Whole electrons as constraints: HCCl⁻ as the C–Cl bond stretches, (7e, 6o)

The model geometry is Cs, with these bond lengths in Å: C–Cl 1.92; C–H 1.14. Angle: H–C–Cl 95°. From there C–Cl is set to r = 1.92, 2.8, 3.3 and 3.8 Å, the pieces moving rigidly. At each point H is the Coulomb Hamiltonian of 7 electrons in the 6 active orbitals of a ²A″ CASSCF/def2-SVP solution, with 9 inner orbitals (7 a′, 2 a″) kept full. This finite model is defined by its integrals in double precision, and its lower bounds say nothing about the continuum.

The active orbitals are rotated to diagonalize their Löwdin population on one side of the bond, A (C and H), assigned to A if that exceeds ½, and made natural within each side. At 3.8 Å, A has orbitals 1, 2, 3, 4 and 5 of these (Cs labels):
1 (a′): σ(C–H); H 1s 45%, C 2p 30%
2 (a′): on C; C 2s 63%, C 2p 35%
3 (a″): C 2pπ
4 (a′): C 2p
5 (a′): σ*(C–H); H 1s 52%, C 2p 35%
6 (a′): Cl 3p

E(r) is H's lowest doublet eigenvalue, in millihartree (mEh) from −497.692 hartree, and the stretching energy is E(3.8 Å) − E(1.92 Å). Do the density-matrix lower bounds share out fractions of an electron, and what does it buy to forbid that?

Energy bounds are rounded outwards (lower ones down, upper ones up). The gaps and percentages that follow come from the printed numbers.

⟨H⟩ is linear in the one- and two-electron density matrices (the moments), so its minimum under conditions that every state obeys is a lower bound, here certified in interval arithmetic. The minimizing moments are called the optimum. With annihilators a, occupations n = a†a and their total N, ⟨B†B⟩ ≥ 0 for any linear combination B of monomials aa (D), a†a† (Q) or a†a (G). For aaa (T1) or a†aa (T2), the three-electron terms cancel in ⟨B†B + BB†⟩ ≥ 0. With S_z = S = 1/2, the sum rules are ⟨X(N↑ − 4)⟩ = ⟨X(N↓ − 3)⟩ = ⟨XS₊⟩ = 0 for X = 1 or a†a.

A count K, meaning a sum of occupations with integer coefficients, has integer eigenvalues, so ⟨(K − j)(K − j − 1)⟩ ≥ 0 for every whole j. This cut is linear in the moments. It says that if ⟨K⟩ has the fractional part f, then K's variance is at least f(1 − f), where G only asks for 0.

Full CI gives a numerically exact trial state Ψ, and a stretching energy of 40.707 mEh. Each lower bound below is followed by its gap to the trial energy, as a share of that. N_A counts the active electrons on A, and is listed by its mean and variance (rounded and uncertified).
r | E ≤ | N_A in Ψ | E ≥ by DQG | its N_A | E ≥ by DQG+T1+T2 | its N_A
1.92 Å | 0.116 | 5.571, 0.333 | −3.71 (9.4%) | 5.573, 0.329 | 0.084 (0.079%) | 5.571, 0.332
2.8 Å | 20.563 | 5.161, 0.140 | 17.19 (8.3%) | 5.164, 0.141 | 20.545 (0.044%) | 5.162, 0.140
3.3 Å | 32.962 | 5.059, 0.056 | 29.79 (7.8%) | 5.061, 0.058 | 32.954 (0.020%) | 5.059, 0.056
3.8 Å | 40.823 | 5.019, 0.019 | 37.80 (7.4%) | 5.021, 0.021 | 40.818 (0.012%) | 5.019, 0.019
At 3.8 Å neither optimum clearly breaks the cut for N_A, but other counts can still be too sharp.

At 3.8 Å, Ψ has the leading weights |221002⟩ 0.936, |201202⟩ 0.030, |221101⟩ 0.019, |021022⟩ 0.0078 (digits are occupations), and the mean occupations 1.98, 1.93, 1.00, 0.08, 0.03, 1.98. The DQG optimum has 1.97, 1.93, 1.00, 0.09, 0.03, 1.98. A search over coefficients 0 and ±1 now adds, at first one at a time, cuts that are violated by over 0.001 (n with no arrow counts both spins). Each line describes the optimum under the cuts above it, only the first few are shown, and a sum marked ≈ was taken before rounding. From DQG, each line's cut is the best of up to six tried.

From DQG, where E ≥ 37.80:
K = n₂↓ + n₃ has the mean 1.9630 and the variance 0.0333, below 0.9630×0.0370 = 0.0356 (in Ψ, 1.9666 and 0.0323). Imposing ⟨(K − 1)(K − 2)⟩ ≥ 0 gives E ≥ 37.83, with 1.0% of the gap closed.
K = n₁↓ + n₄↓ + n₅↑ has the mean 1.0422 and the variance 0.0389, below 0.0422×0.9578 = 0.0404 (in Ψ, 1.0415 and 0.0407). Imposing ⟨(K − 1)(K − 2)⟩ ≥ 0 gives E ≥ 37.85, with 1.7% of the gap closed so far.

At 2.8 Å, the orbitals are 1 [σ(C–H), a′], 2 [on C, a′], 3 [C 2pπ, a″], 4 [C 2p, a′], 5 [σ*(C–H), a′] and 6 [Cl 3p, a′], with the first 5 on A. Ψ has the leading weights |221002⟩ 0.803, |221101⟩ 0.154, |201202⟩ 0.022, |021022⟩ 0.0065, and the mean occupations 1.98, 1.95, 1.00, 0.21, 0.03, 1.84. The DQG optimum has 1.97, 1.94, 1.00, 0.22, 0.03, 1.84.

From DQG, where E ≥ 17.19:
K = n₂↓ + n₃ has the mean 1.9695 and the variance 0.0261, below 0.9695×0.0305 = 0.0296 (in Ψ, 1.9722 and 0.0271). Imposing ⟨(K − 1)(K − 2)⟩ ≥ 0 gives E ≥ 17.24, with 1.5% of the gap closed.

The lower bounds after up to 7 such cuts each, with the share of each gap that the cut for N_A alone closes, and that all of them close (– if the search found none violated by over 0.001 at the start, or there was no gap):
r | DQG and cuts | N_A alone | all cuts | DQG+T1+T2 and cuts | N_A alone | all cuts
1.92 Å | −3.71 (9.4%) | – | – | 0.084 (0.079%) | – | –
2.8 Å | 17.24 (8.2%) | – | 1.5% | 20.545 (0.044%) | – | –
3.3 Å | 29.85 (7.6%) | – | 1.9% | 32.954 (0.020%) | – | –
3.8 Å | 37.85 (7.3%) | – | 1.7% | 40.818 (0.012%) | – | –

At 3.8 Å, DQG with cuts (5.9 s, the whole search included) is still looser than DQG+T1+T2 without (4.7 s). In this orbital space the stretching energy is at least 37.80 − 0.116 = 37.684 mEh by DQG, and at least 40.818 − 0.116 = 40.702 by DQG+T1+T2.